A Schur complement for Rydberg atoms with blockade on an open chain of five sites

The bonds ⟨ij⟩ are 1–2, 2–3, 3–4, 4–5. Each atom is 0 or 1 (excited, at energy δ), and bonded atoms are never both excited. Each allowed flip has amplitude −g. Enclose the lowest eigenvalue E₀ for
  g = 1; δ = 1

Bounds, including intermediate ones, are rounded outwards (lower ones down, upper ones up). Percentages come from the rounded numbers as printed.

No off-diagonal element is positive, so by Perron–Frobenius some ground state is nonnegative and has every symmetry. Up to the site permutation (1 5)(2 4), the amplitudes (with their weights) are ψ₁ on 00000 (1), ψ₂ on 10000 (2), ψ₃ on 01000 (2), ψ₄ on 00100 (1), ψ₅ on 10100 (2), ψ₆ on 10010 (2), ψ₇ on 10001 (1), ψ₈ on 01010 (1), ψ₉ on 10101 (1). The weight w counts the configurations that share an amplitude. H is symmetric for the squared norm Σ wψ², and ⟨H⟩ = Σ wψ(Hψ)/Σ wψ². On the amplitudes, H acts as
  (Hψ)₁ = −2ψ₂ − 2ψ₃ − ψ₄
  (Hψ)₂ = −ψ₁ + ψ₂ − ψ₅ − ψ₆ − ψ₇
  (Hψ)₃ = −ψ₁ + ψ₃ − ψ₆ − ψ₈
  (Hψ)₄ = −ψ₁ + ψ₄ − 2ψ₅
  (Hψ)₅ = −ψ₂ − ψ₄ + 2ψ₅ − ψ₉
  (Hψ)₆ = −ψ₂ − ψ₃ + 2ψ₆
  (Hψ)₇ = −2ψ₂ + 2ψ₇ − ψ₉
  (Hψ)₈ = −2ψ₃ + 2ψ₈
  (Hψ)₉ = −2ψ₅ − ψ₇ + 3ψ₉

Single out ψ₁, which has the lowest diagonal entry. Call its index a, and write Hₐₖ for the coefficient of ψₖ in (Hψ)ₐ. The block Q of the other amplitudes has no positive off-diagonal element. So for any positive vector u, it exceeds the diagonal matrix of the ratios dₖ = (Qu)ₖ/uₖ by a sum of squares. Eliminating those amplitudes then proves H ≥ E, if E is below every dₖ and Σₖ HₐₖHₖₐ/(dₖ − E) ≤ Hₐₐ − E. With u = (1, …, 1) the ratios are −2, −1, −1, −1, 0, −1, 0, 0, and E = −3.15 passes:
  2/(−2 + 3.15) + 2/(−1 + 3.15) + 1/(−1 + 3.15) ≤ 3.1345 ≤ 3.15.

With u = (6, 5, 5, 3, 3, 4, 3, 2) the ratios are −2/3, −1/5, −1/5, −7/3, −5/3, −3/2, −4/3, −2, and E = −2.46 passes:
  2/(−2/3 + 2.46) + 2/(−1/5 + 2.46) + 1/(−1/5 + 2.46) ≤ 2.4427 ≤ 2.46.

For an upper bound, ψ = (19, 10, 8, 9, 5, 4, 5, 4, 3) has Hψ = (−45, −23, −19, −20, −12, −10, −13, −8, −6) and ⟨H⟩ = (−855 − 460 − 304 − 180 − 120 − 80 − 65 − 32 − 18)/(361 + 200 + 128 + 81 + 50 + 32 + 25 + 16 + 9) = −1057/451 ≤ −2.3436. Second-order perturbation theory, Hₐₐ − Σₖ HₐₖHₖₐ/(Hₖₖ − Hₐₐ), gives −2 − 2 − 1 = −5, provably too low.

Hence −2.46 ≤ E₀ ≤ −2.3436, a gap of 5.0% of the trial energy's depth below the best unsymmetrized configuration (at 0). Numerically (uncertified) E₀ ≈ −2.3453, so the lower bound has 99% of the slack.